Is Seidl's plan optimal for two particles with a Lorentzian repulsion?

On a continuous line, the unit cells from x = 0 to 5 have constant densities ρ = A 0.2, B 0.5, C 0.6, D 0.5, E 0.2. Pairs at distance d repel with w = 9/(d² + 9). V is the least mean repulsion of any plan, a joint distribution of the 2 positions with density ρ.

Bounds on V are rounded outwards (lower ones down, upper ones up) after allowing for numerical error, which can lower even a round value, and percentages come from the printed numbers. Numbers after “at least” are rounded down, and those after “within” up, as is the constant κ.

With ∫xρ = 5 and ∫x²ρ ≈ 15.267, the mean d² of a pair is at most 2(15.267 − 25/2) = 5.534, which would need a fixed centre of mass. As w is falling and convex in d², V ≥ 0.619.

The running totals of ρ are 0.2, 0.7, 1.3, 1.8, 2. Seidl's plan puts particles where they reach t and t + 1, for t uniform in (0, 1), moving linearly through
t | positions | repulsion, at the unrounded positions
0 | 0, 2.5 | 0.590
0.2 | 1, 2.83 | 0.728
0.3 | 1.2, 3 | 0.735
0.7 | 2, 3.8 | 0.735
0.8 | 2.17, 4 | 0.728
1 | 2.5, 5 | 0.590
Integrating over t gives V ≤ 0.703596. The plan would be optimal if w were convex in d, but w is concave below d ≈ 1.73. The tangent at d = 3 stays under w down to 0, and using it on that stretch makes w convex and gives V ≥ 0.674999. The two differ because neighbours come within 1.80.

A plan on cell centres becomes a continuous one, with the same distances, when all particles slide together across their cells. This one gives V ≤ 0.708:
probability | cells | d | repulsion, rounded
0.2 | AD | 3 | 0.500
0.3 | BD | 2 | 0.692
0.2 | BE | 3 | 0.500
0.3 | CC | 0 | 1.000

For a lower bound, take any plan and round each coordinate up or down at random, independently and without bias, to a mesh of spacing h. That adds a variance of h²/6 on average, so if w″ ≤ κ the repulsion rises by at most κh²/6 for each pair. Here w″ peaks at d² = 9, and κ = 0.0556 suffices. Whatever the plan, each cell's weight goes equally to its ends, giving node occupations m. So for any potential u on the nodes, the rounded plan costs at least the mesh bound, Σmu + min(repulsion − Σu), minimized over all their configurations. For h = 1, with an optimal u rounded:
x = 0, 1, 2, 3, 4, 5: m = 0.1, 0.35, 0.55, 0.55, 0.35, 0.1; u = 0.1, 0.292, 0.5, 0.4, 0.192, 0
Rounded down, Σmu is 0.6744 and the minimum is 0, with particles at 0 and 3.

Finer meshes, with upper bounds from sliding plans across cells of side h (the best of which stands for V in gap/V), give
h | nodes | mesh bound | κh²/6, rounded up | V ≥ | V ≤ | gap/V | time
1 | 6 | 0.674 | 0.010 | 0.664 | 0.708 | 6.4% | <0.01 s
1/2 | 11 | 0.6885 | 0.0024 | 0.6861 | 0.6972 | 1.6% | <0.01 s
1/4 | 21 | 0.69156 | 0.00058 | 0.69098 | 0.69359 | 0.38% | 0.01 s
1/8 | 41 | 0.69243 | 0.00015 | 0.69228 | 0.69284 | 0.081% | 0.01 s
1/16 | 81 | 0.692583 | 0.000037 | 0.692546 | 0.692707 | 0.023% | 0.03 s
1/32 | 161 | 0.692627 | 0.000010 | 0.692617 | 0.692657 | 0.0058% | 0.06 s

In the finest mesh plan, particles come as close as 0.031, and the centre of mass has variance 0.25, against 0.42 in Seidl's. A particle's mean distance to its nearest neighbour, by its cell, is (uncertified)
cell | A | B | C | D | E
Seidl's plan | 2.17 | 1.80 | 2.05 | 1.80 | 2.17
mesh plan | 2.52 | 2.25 | 1.06 | 2.25 | 2.52

The best of these bounds are 0.692617 ≤ V ≤ 0.692657, so Seidl's plan is too high by at least 1.5%. Changing the range in w = s/(d² + s), and taking the better of the mesh h = 1/16 and the bounds from Seidl's plan:
s | V ≥ | V ≤ | Seidl's plan | which is
1 | 0.2121 | 0.2122 | 0.2122 | optimal, as the tangent at d = 1 leaves w unchanged at all its distances
4 | 0.51528 | 0.51552 | 0.51552 | within 0.047%, but not proved optimal
25 | 0.84610 | 0.84619 | 0.86740 | too high by at least 2.5%
81 | 0.94052 | 0.94056 | 0.95475 | too high by at least 1.5%